Making a bootstrap see the offset charge of three capacitively coupled Josephson junctions

Superconducting islands 1, 2 and 3 and the ground, 0, are joined by the junctions 1–0, 2–0 (area 2) and 2–3. A junction of the default area, 1, has capacitance C and Josephson energy 1, in units of e²/2C. A further capacitance C joins 1–3. H = 4(n − g)ᵀc⁻¹(n − g) + V, where c is the capacitance matrix in units of C, nⱼ = −i ∂/∂φⱼ counts Cooper pairs, with no cut-off, the offset charges are g = (0.4, 0, 0.25), and
  V = −cos φ₁ − 2 cos φ₂ − cos(φ₂ − φ₃).
Bound the ground energy E₀.

Bounds, including those on the charging energy, ε and the shift, are rounded outwards (lower ones down, upper ones up). Gaps and percentages come from the printed numbers.

Here c = [2, 0, −1; 0, 3, −1; −1, −1, 2], so the charging energy at g = 0 is (20n₁² + 8n₁n₂ + 24n₁n₃ + 12n₂² + 16n₂n₃ + 24n₃²)/7. With the offsets it is (200n₁² + 80n₁n₂ + 240n₁n₃ + 120n₂² + 160n₂n₃ + 240n₃² − 220n₁ − 72n₂ − 216n₃ + 71)/70. With uⱼ = exp(iφⱼ), n − g has the same commutators as n, so squares alone can't prove more than the ground energy at g = 0. But charges are integers, which makes each of these products P nonnegative:
  n₁(n₁ − 1), n₂(n₂ − 1), n₃(n₃ − 1), (n₁ + n₂)(n₁ + n₂ − 1), (n₁ + n₃)(n₁ + n₃ − 1), (n₂ + n₃)(n₂ + n₃ − 1), (n₁ − n₃)(n₁ − n₃ − 1), (n₁ − n₂)(n₁ − n₂ − 1), (n₂ − n₃)(n₂ − n₃ + 1), (n₁ + n₂ + n₃)(n₁ + n₂ + n₃ − 1)

Subtracting
  1.1n₁(n₁ − 1) + 0.6n₃(n₃ − 1) + 0.4(n₁ + n₃)(n₁ + n₃ − 1)
leaves the charging energy (95n₁² + 80n₁n₂ + 184n₁n₃ + 120n₂² + 160n₂n₃ + 170n₃² − 115n₁ − 72n₂ − 146n₃ + 71)/70, which is at least 0.4626 for all real n. Its offset can only raise the energy, so E₀ ≥ 0.4626 + min ε, where ε is the local energy of any exp F under (95n₁² + 80n₁n₂ + 184n₁n₃ + 120n₂² + 160n₂n₃ + 170n₃²)/70 + V. Take
  F = 0.42 cos φ₁ + 0.59 cos φ₂ + 0.37 cos(φ₂ − φ₃)
  ∂₁F = −0.42 sin φ₁
  ∂₂F = −0.59 sin φ₂ − 0.37 sin(φ₂ − φ₃)
  ∂₃F = 0.37 sin(φ₂ − φ₃)
  ε = (−381635 − 301000 cos φ₁ − 692000 cos φ₂ − 87320 cos φ₃ + 83790 cos 2φ₁ + 99120 cos(φ₁ + φ₂) − 99120 cos(φ₁ − φ₂) + 208860 cos 2φ₂ − 219000 cos(φ₂ − φ₃) − 80808 cos(φ₁ + φ₂ − φ₃) + 80808 cos(φ₁ − φ₂ + φ₃) + 87320 cos(2φ₂ − φ₃) + 88985 cos(2φ₂ − 2φ₃))/700000
A sum of squares proves ε ≥ −1.95, so E₀ ≥ −1.4874. On the charge states (0, −1, 1), (0, 0, 0), (0, 0, 1), (0, 1, 0), (1, 0, 0), (1, 1, 0),
  H = [127/70, −0.5, −1, 0, 0, 0; −0.5, 71/70, 0, −1, −0.5, 0; −1, 0, 19/14, −0.5, 0, 0; 0, −1, −0.5, 1.7, 0, −0.5; 0, −0.5, 0, 0, 51/70, −1; 0, 0, 0, −0.5, −1, 179/70],
and the vector (0.45, 1, 0.47, 0.71, 0.85, 0.42) gives E₀ ≤ −0.34.

Level L imposes ⟨O†O⟩ ≥ 0 on products of up to L of V's exponentials, or up to L − 1 and one charge, and ⟨O†PO⟩ ≥ 0 on products of up to L − 1. The duals are checked exactly. The gap is the distance to the best upper bound, relative to the shift E₀(g) − E₀(0) ≈ 0.368.

L | free moments | lower bound without P | with P | gap | seconds
1 | 30 | −1.57 | −1.37 | 1.5 | 0.05
2 | 238 | −1.2044 | −0.8632 | 0.16 | 2

A trial state with all |nⱼ| ≤ 9 gives E₀ ≤ −0.806. At g = 0, the last bound without P and a similar trial state put E₀(0) in [−1.2044, −1.1740], so the shift lies in [0.3108, 0.3984]. At level 2 the heaviest term with P is about 0.96 O†PO, with P = n₁(n₁ − 1) and O ≈ 1 − 0.1u₁ − 0.1u₁⁻¹ + 0.1u₂u₃⁻¹, rounded to tenths and without any smaller terms.

kept at level 2 (selected cases) | lower bound | part of the full gain
no P | −1.2044 | 0%
only ⟨P⟩ ≥ 0 | −1.0188 | 54.4%
only single islands' P | −0.9095 | 86.4%
only P = n₁(n₁ − 1) | −1.0023 | 59.2%
only P = n₂(n₂ − 1) | −1.2044 | 0%
only P = n₃(n₃ − 1) | −1.1131 | 26.8%
only P = (n₁ + n₂)(n₁ + n₂ − 1) | −1.1958 | 2.5%
only P = (n₁ + n₃)(n₁ + n₃ − 1) | −1.0829 | 35.6%
only P = (n₂ + n₃)(n₂ + n₃ − 1) | −1.1929 | 3.4%
only P = (n₁ + n₂ + n₃)(n₁ + n₂ + n₃ − 1) | −1.1869 | 5.1%
everything | −0.8632 | 100%

The last optimum without P has ⟨n⟩ = g, and its least ⟨P⟩ is ⟨n₁(n₁ − 1)⟩ = −0.17, which no integer charge allows.

As the first offset varies, with the products P shifted to follow it:

g₁ | E₀, from level 2 and a trial state
0 | [−1.094, −1.049]
0.2 | [−0.969, −0.920]
0.6 | [−0.970, −0.921]
0.8 | [−1.095, −1.052]